The one-dimensional soft-Coulomb model of [H–He–H]⁺

Three electrons on a continuous line repel by w(r) = 1/√(r² + 0.25), in atomic units. Fixed nuclei of charges 1, 2 and 1 at x = −1.75, −0.25 and 1.75 attract each with v(x) = −1/√((x + 1.75)² + 0.25) − 2/√((x + 0.25)² + 0.25) − 1/√((x − 1.75)² + 0.25). E is the lowest doublet, and E′ the lowest quartet. Nuclear repulsion is not included.

Bounds, including those on v and orbital energies, are rounded outwards (lower ones down, upper ones up). Gaps come from the printed numbers.

Cutting the line at ±8 with Neumann conditions can only lower E, and v ≥ −0.520 outside. With one, two or three electrons out there, their repulsion dropped and the rest bounded as below, the energy is at least −6.645 − 0.520 = −7.165, −3.928 − 2 × 0.520 = −4.968 or −3 × 0.520 = −1.560. So a lower bound for |x| < 8 holds on the whole line, up to −7.165.

At the nuclei, v(−1.75) = −2 − 2/√2.5 − 1/√12.5 = −3.548, v(−0.25) = −1/√2.5 − 4 − 1/√4.25 = −5.118 and v(1.75) = −1/√12.5 − 2/√4.25 − 2 = −3.253. Inside the cuts, orbitals 1 to 4 have energies of at least −3.928, −2.750, −2.255, −1.424. Dropping w gives E ≥ −2 × 3.928 − 2.750 = −10.606.

A preliminary trial state gives E ≤ −8.1. Bazley's inequality w ≥ P[P(w + c)⁻¹P]⁻¹P − c holds for any projection P and shift c > 0. If P keeps the orbital products with energy under the cutoff −8.1 + 3c, all others stay at or above −8.1, and a finite matrix gives the bound. Projected singly, the pairs in the orbitals (1,1,2), even or odd under exchange, would trade means for harmonic means:
pair | number | ⟨w⟩ | 1/⟨1/(w + 0.15)⟩ − 0.15
(1,1) even | 1 | 1.309 | 1.123
(1,2) odd | 1.5 | 0.842 − 0.175 ≈ 0.667 | 0.582
(1,2) even | 0.5 | 0.842 + 0.175 ≈ 1.017 | 0.811
First order is about −10.606 + 1.309 + 1.5 × 0.667 + 0.5 × 1.017 ≈ −7.788. The cutoff −7.65 keeps 18 doublets and gives −8.200. The best trial state's main configurations in the first eight orbitals have these uncertified weights.
orbitals | energy | in that matrix's lowest state | in the best trial state
(1,1,2) | −2 × 3.928 − 2.750 = −10.606 | 0.7493 | 0.7219
(1,1,3) | −2 × 3.928 − 2.255 = −10.111 | 0.1143 | 0.1152
(1,2,3) | −3.928 − 2.750 − 2.255 = −8.933 | 0.0704 | 0.0843
(1,1,4) | −2 × 3.928 − 1.424 = −9.280 | 0.0605 | 0.0636
(1,3,4) | −3.928 − 2.255 − 1.424 = −7.607 | left out | 0.0023
(1,2,2) | −3.928 − 2 × 2.750 = −9.428 | 0.0017 | 0.0019
(2,2,3) | −2 × 2.750 − 2.255 = −7.755 | 0.0013 | 0.0017
all others | – | 0.0025 | 0.0091

Rayleigh–Ritz with walls at ±8 gives upper bounds, and gaps are relative to w's effect, 2.49.
c | cutoff | Neumann states | lower | upper | gap | time
0.15 | −7.65 | 18 | −8.20 | −8.08 | 4.8% | 40 ms
0.5 | −6.6 | 44 | −8.148 | −8.103 | 1.8% | 50 ms
1 | −5.1 | 111 | −8.129 | −8.108 | 0.84% | 70 ms
2 | −2.1 | 457 | −8.1188 | −8.1127 | 0.24% | 0.18 s
3 | 0.9 | 1118 | −8.1162 | −8.1137 | 0.10% | 0.84 s
So −8.1162 ≤ E ≤ −8.1137. Removing electrons in turn (the least spin is lowest, by Lieb–Mattis) leaves [H–He–H]²⁺ in [−6.64478, −6.64475], costing 1.46892 to 1.47145, then [H–He–H]³⁺ in [−3.92746, −3.92745], costing 2.71729 to 2.71733.

The same method encloses the other state.
state | bound without w (inside the cuts) | main orbitals and weight | lower | upper | minus E
lowest quartet | −8.933 | (1,2,3), 93% | −7.33671 | −7.33645 | [0.77699, 0.77975]

Moving the three nuclei gives:
spacings | nuclear repulsion | that plus E | E′ − E
0.5, 1 | 2w(0.5) + 2w(1) + w(1.5) = 5.2497 | [−4.9372, −4.9321] | [1.9494, 1.9575]
1, 1.5 | 2w(1) + 2w(1.5) + w(2.5) = 3.4460 | [−5.6037, −5.5952] | [1.2934, 1.3040]
1.5, 2 | 2w(1.5) + 2w(2) + w(3.5) = 2.517896 | [−5.5984, −5.5958] | [0.77699, 0.77975]
2, 2.5 | 2w(2) + 2w(2.5) + w(4.5) = 1.9755 | [−5.4776, −5.4726] | [0.4682, 0.4746]
3, 3.5 | 2w(3) + 2w(3.5) + w(6.5) = 1.3767 | [−5.3045, −5.2947] | [0.23212, 0.24226]
So along this path the total has a local minimum between (0.5, 1) and (2, 2.5).